Lower bounds from smaller clusters, for d μ⁺ d̄ μ⁻

Four point charges move in continuous three-dimensional space, with H = Σ pᵢ²/2mᵢ + Σᵢ<ⱼ qᵢqⱼ/rᵢⱼ and ħ = 1. Particles 1 to 4 are d, d̄, μ⁺, μ⁻, with charges +1, −1, +1, −1 and masses 17.75, 17.75, 1, 1 in muon masses, so that energies are in muonic hartree. Only Coulomb forces act, and nothing decays. E is the bottom of the spectrum, at zero total momentum. Labels such as 12 name groups of particles. Bound E by splitting H.

Bounds are rounded outwards (lower ones down, upper ones up), with the hydrogen molecules' inverse masses and each ν in the sums over pairs rounded down. Gaps, and percentages of them, come from the printed numbers.

If H is split into pieces, E is at least the sum of their ground energies. An attraction −g/r with kinetic energy νk²/2, where the momentum k is conjugate to the separation, has the ground energy −g²/(2ν). An isolated pair has ν = 1/mᵢ + 1/mⱼ:
attracting pairs | g | ν | energy alone
12 | 1 | 1/17.75 + 1/17.75 | −4.438
14, 23 | 1 | 1/17.75 + 1 | −0.4733
34 | 1 | 2 | −0.25

Drop the repulsions (13, 24) and divide each particle's kinetic energy equally among its attractions. Rounded down, the pairs get ν₁₂ = 0.05633; ν₁₄ = ν₂₃ = 0.5281; ν₃₄ = 1, so E ≥ −½[1/0.05633 + 2 × 1/0.5281 + 1/1] ≥ −11.270. Better, particle 1 gives all to 12; 2 gives all to 12; 3 gives 0.67 to 23 and 0.33 to 34; 4 gives 0.67 to 14 and 0.33 to 34. Then ν₁₂ = 0.1126; ν₁₄ = ν₂₃ = 0.67; ν₃₄ = 0.66, and E ≥ −½[1/0.1126 + 2 × 1/0.67 + 1/0.66] ≥ −6.691.

At zero total momentum p₁ can be eliminated, and any combination Σcₙpₙ with cⱼ − cᵢ = 1 (and c₁ = 0) is conjugate to the separation of i and j. A semidefinite program picks
k₁₂ = p₂ + 0.549p₃ + 0.451p₄, ν₁₂ = 0.1123
k₁₄ = 0.01p₂ + 0.184p₃ + p₄, ν₁₄ = 0.765
k₂₃ = −0.01p₂ + 0.99p₃ + 0.174p₄, ν₂₃ = 0.765
k₃₄ = −0.001p₂ − 0.501p₃ + 0.499p₄, ν₃₄ = 0.977
To three decimals, Σνk² is 0.112p₂² + 1.055p₃² + 1.054p₄² + 0.112p₂·p₃ + 0.113p₂·p₄ + 0.112p₃·p₄, and twice the kinetic energy is 0.113p₂² + 1.056p₃² + 1.056p₄² + 0.113p₂·p₃ + 0.113p₂·p₄ + 0.113p₃·p₄. Unrounded, the latter minus the former is positive semidefinite. So E ≥ −½[1/0.1123 + 2 × 1/0.765 + 1/0.977] ≥ −6.272.

A triple can also keep part of a repulsion. Each takes a positive part of the kinetic form, which fixes its three ν (rounded here, with their shares of the isolated values; the rest of each is spent in triples that lack that pair). Its energy is at least inf (hφ)/φ for its Hamiltonian h and any φ > 0 (Barta). Here log φ is a polynomial of 255 terms in compactified distances, and Bernstein expansions verify the infimum. With optimized shares:
124 (and likewise 123): potential −0.5/r₁₂ − 0.89/r₁₄ + 0.87/r₂₄, with ν₁₂ = 0.05634 (50%), ν₁₄ = 0.23720 (22%), ν₂₄ = 0.19743 (19%). Its pair 12 alone would have −2.219, and the triple is above −2.2246.
234 (and likewise 134): potential −0.11/r₂₃ − 0.5/r₃₄ + 0.13/r₂₄, with ν₂₃ = 0.4147 (39%), ν₃₄ = 1.0000 (50%), ν₂₄ = 0.2069 (20%). Its pair 34 alone would have −0.1250, and the triple is above −0.1252.
So E ≥ −2 × 2.2246 − 2 × 0.1252 ≥ −4.700.

Alternatively, keep all six forces. At each distance R of its nuclei, a hydrogen molecule's electrons lie above the clamped curve W(R), which includes 1/R and is bounded below separately. Let −ε(s) be the resulting lower bound on the nuclear motion sk²/2 + W, so that ε(0) = 1.1746. Let 2 and 4 play the molecule's electrons, with an inverse mass of at least a = 0.05633, and keep only the relative motion of 1 and 3, whose inverse masses, rounded down, add up to ν = 1.05633. Scaling gives s = ν/a ≥ 18, and E ≥ −ε/a = −1.0118/0.05633 ≥ −17.963. Better, give a share θ of the whole potential to this molecule, with a = 0.05633, and the rest to a second, of opposite charges, in which 1 and 3 play the electrons, with inverse mass b = 0.05633. What is left lets the nuclei vibrate with s = (1.05633 − 2b)/a ≥ 16 and (1.05633 − 2a)/b ≥ 16. So E ≥ −1.0118θ²/a − 1.0118(1 − θ)²/b, whose maximum, near θ = 0.500, is at least −8.982. The value ε = 1.0118 isn't set by the well, but is all that is proved about W beyond R = 170.

From above, the separately calculated fragments 12 + 34 give E ≤ −4.687, which 200 correlated Gaussians don't improve. Relative to that energy:
pieces | E ≥ | gap | seconds
pairs, equal shares | −11.270 | 140% | –
pairs, tuned shares | −6.691 | 43% | –
pairs, mixed momenta | −6.272 | 34% | 0.03
triples | −4.700 | 0.28% | 31
one hydrogen molecule | −17.963 | 283% | –
two hydrogen molecules | −8.982 | 92% | –
Thus −4.700 ≤ E ≤ −4.687, from the row for triples. Triples close 99% of the gap that pairs leave.

The rest is uncertified. The triples' own trial energies add up to −4.688, so up to about 92% of their gap comes from bounding them, and the rest from the splitting. With the repulsions dropped, the best triples would give about −6.20. The last column is the loss, relative to |E|, of the best splitting without that triple and its copies.
triple | loss without it
124 (×2) | 15%
234 (×2) | under 0.5%